Lehmann's bounds on two ¹Σ⁺ levels of LiHe₃⁷⁺ (line with spacings R, 3R/2 and R, R = 1 bohr)

Two electrons move in the continuum around fixed nuclei: He(1), Li, He(2) and He(3) lie on a line in that order, with spacings R, 3R/2 and R, where R = 1. In atomic units Ĥ = h₁ + h₂ + 1/r₁₂, with h = −∇²/2 − 2/r_He(1) − 3/r_Li − 2/r_He(2) − 2/r_He(3). Energies omit the nuclear repulsion, 4/1 + 6/1 + 6/1.5 + 4/2.5 + 6/2.5 + 4/3.5 ≈ 19.143. The point group is C∞v, of whose rotations about the z axis only multiples of 45° are used to sort the states. In the sector ¹Σ⁺ (totally symmetric), the levels are E₀ ≤ E₁ ≤ …, with each multiplet counted once. Enclose the lowest few together.

Energy bounds are rounded outwards (lower ones and ρ down, upper ones up), and certified gaps are rounded up. The height above E₀ and its percentage come from the printed bounds.

The states of h below −1.92 are counted by the eigenvalues above 1 of its Birman–Schwinger kernel. Expanding that in 2024 Sturmians, with a bound on the rest, shows that eigenvalue number 27 is at most 0.974, so there are only 26: 10×σ + 5×π + 2×δ + φ. Gaussian orbitals |i⟩ approximate those, and 3×σ + 2×π more allow for correlation. Bounds on their residuals prove h ≥ Σ eᵢ|i⟩⟨i| − 1.92(1 − P), where P projects on all 33. These are the main ones used below, with their radius about the centre of charge, their mean inverse distance from each kind of centre (which shows where they sit) and their e:

orbital | √⟨r²⟩ | ⟨1/r_He(1)⟩ | ⟨1/r_Li⟩ | ⟨1/r_He(2)⟩ | ⟨1/r_He(3)⟩ | e
1σ | 0.929 | 1.10 | 2.94 | 0.66 | 0.40 | −8.699
2σ | 1.27 | 0.45 | 0.66 | 2.01 | 1.25 | −6.789
3σ | 1.65 | 1.92 | 1.14 | 0.57 | 0.55 | −5.677
4σ | 1.72 | 0.60 | 0.78 | 1.12 | 1.57 | −4.862
5σ | 1.8 | 0.54 | 0.81 | 0.84 | 0.53 | −3.699

Without repulsion a configuration has its bare energy, the sum of its e. A state with an electron outside P is only known to lie above −8.699 − 1.92 = −10.619, a ceiling on every bound from these orbitals. Bazley's projection restores part of the repulsion: by Cauchy–Schwarz, 1/r₁₂ is at least the operator that is (Q r₁₂ Q)⁻¹ on a set Q of configurations and 0 elsewhere, so that replacement lowers every level.

Alone in Q, a configuration is lifted by 1/⟨r₁₂⟩, which is less than its true ⟨1/r₁₂⟩, while the others stay at their bare energies. The lowest few are:

sector | configuration | bare | ⟨r₁₂⟩ | bare + 1/⟨r₁₂⟩ | ⟨1/r₁₂⟩
¹Σ⁺ | (1σ)² | −8.699 − 8.699 = −17.398 | 0.7485 | −16.06 | 1.83
¹Σ⁺ | 1σ 2σ | −8.699 − 6.789 = −15.488 | 1.807 | −14.93 | 0.678
¹Σ⁺ | 1σ 3σ | −8.699 − 5.677 = −14.376 | 1.212 | −13.55 | 1.20
¹Σ⁺ | (2σ)² | −6.789 − 6.789 = −13.578 | 1.090 | −12.66 | 1.29
¹Σ⁺ | 1σ 4σ | −8.699 − 4.862 = −13.561 | 2.076 | −13.08 | 0.721
¹Σ⁺ | 2σ 3σ | −6.789 − 5.677 = −12.466 | 2.169 | −12.00 | 0.659
¹Σ⁺ | 1σ 5σ | −8.699 − 3.699 = −12.398 | 1.802 | −11.84 | 0.753

That projection supplies a ρ ≤ Eₙ. Take the lowest n Ritz functions ψ of K correlated Gaussians, with upper bounds λ and residuals r = (Ĥ − λ)ψ. If their matrix of (Ĥ − x)(Ĥ − ρ) has k negative eigenvalues, then at least k levels lie between x and ρ, so Eₙ₋ₖ > x. That is Lehmann's bound. Even with half its kinetic energy, h is certified to stay above −15.5. So with T the electrons' kinetic energy and any s > 0, Ĥ + c ≥ (T + s)/2 for c = 31 + s/2. Dividing the product by Ĥ + c gives a weighted bound, in which (ρ + c)μ takes the place of ‖r‖² when x is near λ, for a certified μ ≥ 2⟨r|(T + s)⁻¹|r⟩. For comparison, "one by one" estimates the gap from applying that to single functions from the top down, each taking as its ρ the better of the result for the level above and Bazley's bound on it.

¹Σ⁺ has 13·14/2 (σ⊗σ) + 7·8/2 (π⊗π) + 2·3/2 (δ⊗δ) + 1·2/2 (φ⊗φ) = 123 configurations. With Q made from the lowest orbitals:

orbitals | size of Q | E₀ ≥ | E₁ ≥ | E₂ ≥
1 | 1 | −16.063 | −15.488 | −14.376
2 | 3 | −16.053 | −14.912 | −14.376
3 | 6 | −16.025 | −14.901 | −13.561
4 | 10 | −16.000 | −14.877 | −13.473
7 | 16 | −15.973 | −14.875 | −13.468
11 | 31 | −15.963 | −14.868 | −13.438
18 | 47 | −15.947 | −14.865 | −13.429
26 | 74 | −15.944 | −14.864 | −13.426
29 | 91 | −15.929 | −14.859 | −13.420
33 | 123 | −15.868 | −14.853 | −13.404

Take n = 2, ρ = −13.404, s = 5 and c = 33.5. In brackets is each Ritz value's gap to its weighted lower bound, with both rounded outwards:

K | λ₀ | λ₁ | seconds
8 | −15.524 (3.833) | −14.594 (3.512) | 0.1
16 | −15.678 (1.389) | −14.731 (1.811) | 0.2
32 | −15.714 (0.244) | −14.800 (0.565) | 0.6
64 | −15.724 (0.039) | −14.816 (0.121) | 1.8
128 | −15.7261 (0.0052) | −14.819 (0.016) | 6.8
256 | −15.72634 (0.00052) | −14.8203 (0.0014) | 26

At K = 256, the certified gaps compare with the estimates from the matrix's diagonal alone:

level | ‖r‖²/(ρ − λ) | unweighted gap | μ(ρ + c)/(ρ − λ) | weighted gap | one by one
E₀ | 1.08/2.32234 ≈ 0.47 | 0.47 | 5.84×10⁻⁵·20.096/2.32234 ≈ 0.00051 | 0.00052 | 0.0012
E₁ | 1.01/1.4163 ≈ 0.71 | 0.72 | 9.67×10⁻⁵·20.096/1.4163 ≈ 0.0014 | 0.0014 | 0.0014

level | leading configurations (uncertified) | best enclosure | height above E₀
E₀ | (1σ)² 94% | [−15.72686, −15.72634] | —
E₁ | 1σ 2σ 94% | [−14.8217, −14.8203] | [0.90464, 0.90656] (±0.11%)